Excited levels of a Navarro–Frenk–White halo, bounded by tangent power laws

In the continuum in three dimensions, H = −½∇² + V(r) (ħ = 1, unit mass), with V(r) = −0.5 ln(1 + r)/r. A level (n,ℓ) has n radial nodes and angular momentum ℓ. Bound (0,5), (1,4), (2,2), (3,1), (1,5), (3,4), (0,12), (8,1) and (0,20), with errors relative to each level's binding energy.

Bounds are rounded outwards (lower ones down, upper ones up). Errors and gaps come from the printed numbers.

Here V′ = 0.5(ln(1 + r)/r − 1/(1 + r))/r is positive, and V″ = 0.5(2 + 3r)/(r²(1 + r)²) − ln(1 + r)/r³. If V is a convex function of h(r), each tangent c + a h lies below V and bounds every level from below, by min–max. Concavity gives upper bounds. Any contact radius t is valid. The tables round the best t, and give the tangent's a and c, the level in the potential a h, and the bound that results. Errors are measured from the middle of the node count's intervals, in the last table.

For h = −1/r, rV″ + 2V′ = 0.5/(1 + r)² is positive, so V is convex in h. Then a = 0.5(ln(1 + t) − t/(1 + t)) and c = −0.5/(1 + t). The Coulomb levels give E ≥ c − 0.5a²/N², with N = n + ℓ + 1. This is best where t³V′ = 0.5t(ln(1 + t) − t/(1 + t)) equals N².
level | N | t | a | c | level of a h | lower | error
(0,5) | 6 | 29 | 1.21727 | −0.016667 | −0.020580 | −0.03725 | 1.7%
(1,4) | 6 | 29 | 1.2173 | −0.01667 | −0.02058 | −0.0373 | 5.5%
(2,2) | 5 | 23 | 1.110 | −0.02083 | −0.02464 | −0.0455 | 13%
(3,1) | 5 | 23 | 1.110 | −0.02083 | −0.02464 | −0.0455 | 19%
(1,5) | 7 | 37 | 1.332 | −0.01316 | −0.01810 | −0.0313 | 4.6%
(3,4) | 8 | 45 | 1.4252 | −0.01087 | −0.01587 | −0.0268 | 9.9%
(0,12) | 13 | 95 | 1.78738 | −0.0052083 | −0.0094519 | −0.014661 | 0.65%
(8,1) | 10 | 63 | 1.5873 | −0.00781 | −0.01260 | −0.0205 | 24%
(0,20) | 21 | 200 | 2.15414 | −0.0024876 | −0.0052611 | −0.007749 | 0.37%

For h = r², rV″ − V′ = 0.5(3 + 4r)/(r(1 + r)²) − 1.5 ln(1 + r)/r² is negative, so V is concave in h. Then a = 0.25(ln(1 + t)/t − 1/(1 + t))/t² and c = 0.25/(1 + t) − 0.75 ln(1 + t)/t. The oscillator gives E ≤ c + M√(0.5a), with M = 4n + 2ℓ + 3. This is best where t³V′ = 0.5t(ln(1 + t) − t/(1 + t)) equals 0.25M².
level | M | t | a | c | level of a h | upper | error
(0,5) | 13 | 33 | 0.00001778 | −0.07279 | 0.03876 | −0.0340 | 7.2%
(1,4) | 15 | 41 | 0.00001002 | −0.06242 | 0.03357 | −0.0288 | 19%
(2,2) | 15 | 41 | 0.00001002 | −0.06242 | 0.03357 | −0.0288 | 29%
(3,1) | 17 | 49 | 6.230×10⁻⁶ | −0.05488 | 0.03000 | −0.0248 | 35%
(1,5) | 17 | 49 | 6.230×10⁻⁶ | −0.05488 | 0.03000 | −0.0248 | 17%
(3,4) | 23 | 78 | 1.782×10⁻⁶ | −0.03885 | 0.02171 | −0.0171 | 30%
(0,12) | 27 | 100 | 9.0626×10⁻⁷ | −0.032138 | 0.018175 | −0.01396 | 4.2%
(8,1) | 37 | 166 | 2.254×10⁻⁷ | −0.02163 | 0.01242 | −0.0092 | 44%
(0,20) | 43 | 210 | 1.1761×10⁻⁷ | −0.017929 | 0.010427 | −0.00750 | 2.9%

For h = r, V″ = 0.5(2 + 3r)/(r²(1 + r)²) − ln(1 + r)/r³ is negative, so V is concave in h. Then a = 0.5(ln(1 + t)/t − 1/(1 + t))/t and c = 0.5/(1 + t) − ln(1 + t)/t. By scaling, E ≤ c + 0.5ε(2a)^(2/3), where ε is a node-count bound for −∇² + r.
level | ε | t | a | c | level of a h | upper | error
(0,5) | 6.4931 | 32 | 0.0012338 | −0.09411 | 0.05928 | −0.0348 | 5.0%
(1,4) | 6.9993 | 38 | 0.00093116 | −0.08359 | 0.05297 | −0.0306 | 13%
(2,2) | 6.8689 | 36 | 0.0010177 | −0.08679 | 0.05516 | −0.0316 | 22%
(3,1) | 7.4057 | 43 | 0.0007590 | −0.07664 | 0.04891 | −0.0277 | 27%
(1,5) | 7.637 | 46 | 0.0006785 | −0.07306 | 0.04680 | −0.0262 | 12%
(3,4) | 9.1684 | 70 | 0.0003344 | −0.05385 | 0.03506 | −0.0187 | 23%
(0,12) | 10.645 | 99 | 0.00018443 | −0.041517 | 0.027375 | −0.01414 | 2.9%
(8,1) | 12.4 | 142 | 0.00009844 | −0.03145 | 0.02098 | −0.0104 | 37%
(0,20) | 14.553 | 210 | 0.000049395 | −0.023115 | 0.015550 | −0.00756 | 2.1%

A validated node count gives the true levels. They are shown with the gap between the best bounds above, the uncertified mean radius, and the local power 1 + rV″/V′ there:
level | E between | envelope gap | ⟨r⟩ | power
(0,5) | −0.036632 and −0.036631 | 6.7% | 31.8 | −0.63
(1,4) | −0.03535 and −0.03534 | 19% | 36.5 | −0.64
(2,2) | −0.04043 and −0.04042 | 34% | 33.3 | −0.63
(3,1) | −0.03809 and −0.03808 | 47% | 37.5 | −0.65
(1,5) | −0.02994 and −0.02993 | 17% | 44.4 | −0.66
(3,4) | −0.02438 and −0.02437 | 33% | 63.2 | −0.70
(0,12) | −0.0145664 and −0.0145663 | 3.6% | 98.3 | −0.73
(8,1) | −0.01658 and −0.01657 | 61% | 111 | −0.74
(0,20) | −0.0077207 and −0.0077206 | 2.4% | 209 | −0.77

Of the eight steps between these levels in order of energy, the envelopes prove (0,12) < (0,20). Convexity in −1/r itself (Baumgartner–Grosse–Martin) puts (1,4) above (0,5) and (3,1) above (2,2), in fact by 0.0013 and 0.0023. Concavity in r² puts (2,2) below (1,4), in fact by 0.0051.